A strict-correlation bound on the ground state of five electrons hopping on 11 sites in a row

A finite lattice model has five spin-polarized electrons, at most one per site. The sites are at A 0, B 1, C 2, D 3, E 4, F 5, G 6, H 7, J 8, K 9, L 10. The screened pair energy 100 exp(−r/3)/r is rounded to w = 72, 26, 12, 7, 4, 2, 1, 1, 1, 0 at distances r = 1, 2, 3, 4, 5, 6, 7, 8, 9, 10. A neutralizing background, −(5/11)Σ_j w_ij, gives the rounded site energies v = A −57, B −90, C −101, D −106, E −109, F −110, G −109, H −106, J −101, K −90, L −57. With n_i counting the particles on site i, the Hamiltonian is Ĥ = T + Σ v_i n_i + W, where W is the total repulsion and T hops with amplitude −t = −10 along the bonds AB, BC, CD, DE, EF, FG, GH, HJ, JK, KL. E₀ is its lowest eigenvalue.

Bounds are rounded outwards (lower ones down, upper ones up). Gaps come from the printed numbers.

The pair energies are
   B  C  D  E  F  G  H  J  K  L
A 72 26 12  7  4  2  1  1  1  0
B    72 26 12  7  4  2  1  1  1
C       72 26 12  7  4  2  1  1
D          72 26 12  7  4  2  1
E             72 26 12  7  4  2
F                72 26 12  7  4
G                   72 26 12  7
H                      72 26 12
J                         72 26
K                            72

Upper bounds. Without hopping, the best configuration (list of occupied sites) is BDFHK, with repulsion 26 + 7 + 2 + 1 + 26 + 7 + 2 + 26 + 7 + 26 = 130 and site energy −502, so E₀ ≤ −372. A trial vector from diagonalizing 462 states gives E₀ ≤ −402.72, with ⟨n⟩ = A 0.27, B 0.70, C 0.19, D 0.78, E 0.15, F 0.81, G 0.15, H 0.78, J 0.19, K 0.70, L 0.27 (rounding makes them total 4.99). Gaps are relative to the 30.72 that hopping gains.

Lower bounds. For any potential u, Ĥ = (T + Σ (v_i + u_i) n_i) + (W − Σ u_i n_i). The first part describes free fermions, and is at least the sum of its lowest filled levels, which are rounded down here. The second is classical, and is at least its minimum over the 462 configurations.
1. Take u = 0. The filled levels sum to −126.89 − 120.70 − 114.48 − 108.10 − 101.73 = −571.90. The classical minimum is 88, at ACFJL. So E₀ ≥ −483.90 (gap 264%).
2. Take u = −v, which leaves bare hopping. The filled levels sum to −19.32 − 17.33 − 14.15 − 10.00 − 5.18 = −65.98. The classical minimum is 130 − 502 = −372, at BDFHK. So E₀ ≥ −437.98 (gap 115%).
3. Take the mean field of the trial occupations, Σ_{j≠i} w_ij ⟨n_j⟩, rounded and shifted: u = (7, 0, 69, 13, 84, 15, 84, 13, 69, 0, 7). The filled levels sum to −99.02 − 96.73 − 95.58 − 93.08 − 92.86 = −477.27. The classical minimum is 130 − 313 = −183, at ACEGJ (tied with CEGJL). So E₀ ≥ −660.27 (gap 838%).
4. Maximize over u, which is Kohn–Sham theory with the strictly correlated functional, and round: u = (0, 22, 40, 41, 45, 44, 45, 41, 40, 22, 0). The filled levels sum to −83.75 − 81.33 − 78.64 − 74.26 − 68.61 = −386.59. The classical minimum is 130 − 170 = −40, at ACEGJ (tied with ACEGK, ACEHK, BDFHK, BDGJL, BEGJL and CEGJL). So E₀ ≥ −426.59 (gap 78%).

Before u is rounded, mixtures of the free ground states and of the classical minima share one density, A 0.20, B 0.67, C 0.33, D 0.59, E 0.41, F 0.59, G 0.41, H 0.59, J 0.33, K 0.67, L 0.20 (uncertified; rounding makes them total 4.99). The determinant of the filled levels is itself a trial state, with energy at most −386.9. The gap of 23.87 has two sources: the trial vector lies 10.33 above step 4's sum of levels and 13.54 above its classical minimum. Eight of the vector's likeliest configurations are
configuration | repulsion W | Σu | W − Σu above its minimum | probability
BDFHK | 130 | 170 | 0 | 0.312
ADFHK | 112 | 148 | 4 | 0.088
BDFHL | 112 | 148 | 4 | 0.088
ACFHK | 108 | 147 | 1 | 0.038
BDFJL | 108 | 147 | 1 | 0.038
BCFHK | 158 | 169 | 29 | 0.030
BDFJK | 158 | 169 | 29 | 0.030
ADFHL | 93 | 126 | 7 | 0.025

Changing the hopping, with u optimized anew and each gap relative to that hopping's gain:
t | E₀ ≥, with u = 0 | E₀ ≥, best u | E₀ ≤ | gap
2 | −453.6 | −378.16 | −373.41 | 337%
5 | −461.6 | −395.24 | −380.58 | 171%
10 | −483.9 | −426.59 | −402.72 | 78%
15 | −510.6 | −458.62 | −430.86 | 47%
50 | −725.9 | −687.63 | −653.38 | 12%
200 | −1707.5 | −1676.31 | −1639.21 | 2.9%